Temple's inequality for a Coulomb-plus-linear potential in three dimensions

(a) A particle in three dimensions has H = −∇² + V with V = r/5 − 4/r (ħ²/2m = 1). E₀ is its lowest energy with angular momentum ℓ = 2. Enclose E₀ from the mean and variance of H in simple states, with a proved bound on the next level.
(b) As in (a), with V = r/2 − 4/r.
(c) As in (a), with V = 2r − 4/r.

Bounds are rounded outwards (lower ones down, upper ones up), ρ is rounded down, and energy variances are rounded up. Gaps and percentages come from the rounded numbers as printed.

(a) Writing ψ = r²Yf(r), with Y a spherical harmonic, makes f a radial function in 7 dimensions, with ∇²f = f″ + 6f′/r and weight r⁶.

Let E₁ be the next level in this sector. The Coulomb potential V₀ = −8/r has levels eₙ = −16/(n + 3)². Since
  r(V − V₀ − 16/9) = r²/5 − 16r/9 + 4 = (1/5)(r − 40/9)² + 4/81 ≥ 0
min–max gives E₁ ≥ −1 + 16/9 = 7/9.

If E₁ ≥ ρ, then (H − E₀)(H − ρ) ≥ 0, so a state of mean energy η < ρ and variance σ² gives Temple's bounds η − σ²/(ρ − η) ≤ E₀ ≤ η. Take ρ = 7/9.

For f = φ = e^(−r), (H + 1)f = (r/5 + 2/r)φ. Averaging over the normalized φ², ⟨rⁿ⁺¹⟩/⟨rⁿ⟩ = (n + 7)/2, so ⟨1/r²⟩ = 2/15, ⟨1/r⟩ = 1/3, ⟨r⟩ = 7/2 and ⟨r²⟩ = 14. Then
  (f, (H + 1)f) = ⟨r/5 + 2/r⟩ = 7/10 + 2/3 = 41/30
  ‖(H + 1)f‖² = ⟨r²/25 + 4/5 + 4/r²⟩ = 14/25 + 4/5 + 8/15 = 142/75
so η = −1 + 41/30 = 11/30 and σ² = 142/75 − (41/30)² = 23/900. Thus E₀ ≥ 11/30 − (23/900)/(7/9 − 11/30) = 169/555 > 0.304.

So 0.304 ≤ E₀ ≤ 0.367, a gap of 6.2% of the kinetic energy (1.01). Numerically (uncertified) E₀ ≈ 0.3542. On the same scale the lower bound misses it by 5.0%, and the upper by 1.3%. With the numerical E₁ ≈ 1.044 for ρ, this state would give about 0.3289 (uncertified).

(b) The Coulomb potential V₀ = −9/r has levels eₙ = −81/(4(n + 3)²). Since
  r(V − V₀ − 60/19) = r²/2 − 60r/19 + 5 = (1/2)(r − 60/19)² + 5/361 ≥ 0
min–max gives E₁ ≥ −81/64 + 60/19 = 2301/1216.

Take ρ = 15/8.

For f = φ = e^(−7r/6), (H + 49/36)f = (r/2 + 3/r)φ. Averaging over the normalized φ², ⟨rⁿ⁺¹⟩/⟨rⁿ⟩ = 3(n + 7)/7, so ⟨1/r²⟩ = 49/270, ⟨1/r⟩ = 7/18, ⟨r⟩ = 3 and ⟨r²⟩ = 72/7. Then
  (f, (H + 49/36)f) = ⟨r/2 + 3/r⟩ = 3/2 + 7/6 = 8/3
  ‖(H + 49/36)f‖² = ⟨r²/4 + 3 + 9/r²⟩ = 18/7 + 3 + 49/30 = 1513/210
so η = −49/36 + 8/3 = 47/36 and σ² = 1513/210 − (8/3)² = 59/630. Thus E₀ ≥ 47/36 − (59/630)/(15/8 − 47/36) = 58949/51660 > 1.141.

For f = (1 + r)φ with φ = e^(−3r/2), (H − 1)f = (r²/2 − 11r/4 + 19/4 − 1/r)φ. Averaging over the normalized φ², ⟨rⁿ⁺¹⟩/⟨rⁿ⟩ = (n + 7)/3, so ⟨1/r²⟩ = 3/10, ⟨1/r⟩ = 1/2, ⟨r⟩ = 7/3, ⟨r²⟩ = 56/9, ⟨r³⟩ = 56/3 and ⟨r⁴⟩ = 560/9. Then
  ‖f‖² = ⟨r² + 2r + 1⟩ = 56/9 + 14/3 + 1 = 107/9
  (f, (H − 1)f) = ⟨r³/2 − 9r²/4 + 2r + 15/4 − 1/r⟩ = 28/3 − 14 + 14/3 + 15/4 − 1/2 = 13/4
  ‖(H − 1)f‖² = ⟨r⁴/4 − 11r³/4 + 197r²/16 − 217r/8 + 449/16 − 19/(2r) + 1/r²⟩ = 140/9 − 154/3 + 1379/18 − 1519/24 + 449/16 − 19/4 + 3/10 = 277/240
so η = 1 + (13/4)/(107/9) = 545/428 and σ² = (277/240)/(107/9) − (117/428)² < 0.0224. Thus E₀ ≥ 545/428 − 0.0224/(15/8 − 545/428) > 1.236.

So 1.236 ≤ E₀ ≤ 1.274, a gap of 2.5% of the kinetic energy (1.50). Numerically (uncertified) E₀ ≈ 1.2641. On the same scale the lower bounds 1.141 and 1.236 miss it by 8.2% and 1.9%, and the upper bounds 1.306 and 1.274 by 2.8% and 0.66%. With the numerical E₁ ≈ 2.392 for ρ, the last state would give about 1.2533 (uncertified).

(c) The Coulomb potential V₀ = −12/r has levels eₙ = −36/(n + 3)². Since
  r(V − V₀ − 8) = 2r² − 8r + 8 = 2(r − 2)² ≥ 0
min–max gives E₁ ≥ −9/4 + 8 = 23/4.

Take ρ = 23/4.

For f = φ = e^(−5r/3), (H + 25/9)f = (2r + 6/r)φ. Averaging over the normalized φ², ⟨rⁿ⁺¹⟩/⟨rⁿ⟩ = 3(n + 7)/10, so ⟨1/r²⟩ = 10/27, ⟨1/r⟩ = 5/9, ⟨r⟩ = 21/10 and ⟨r²⟩ = 126/25. Then
  (f, (H + 25/9)f) = ⟨2r + 6/r⟩ = 21/5 + 10/3 = 113/15
  ‖(H + 25/9)f‖² = ⟨4r² + 24 + 36/r²⟩ = 504/25 + 24 + 40/3 = 4312/75
so η = −25/9 + 113/15 = 214/45 and σ² = 4312/75 − (113/15)² = 167/225. Thus E₀ ≥ 214/45 − (167/225)/(23/4 − 214/45) = 32294/8055 > 4.00.

So 4.00 ≤ E₀ ≤ 4.76, a gap of 25% of the kinetic energy (3.08). Numerically (uncertified) E₀ ≈ 4.619. On the same scale the lower bound misses it by 20%, and the upper by 4.6%. With the numerical E₁ ≈ 7.169 for ρ, this state would give about 4.448 (uncertified).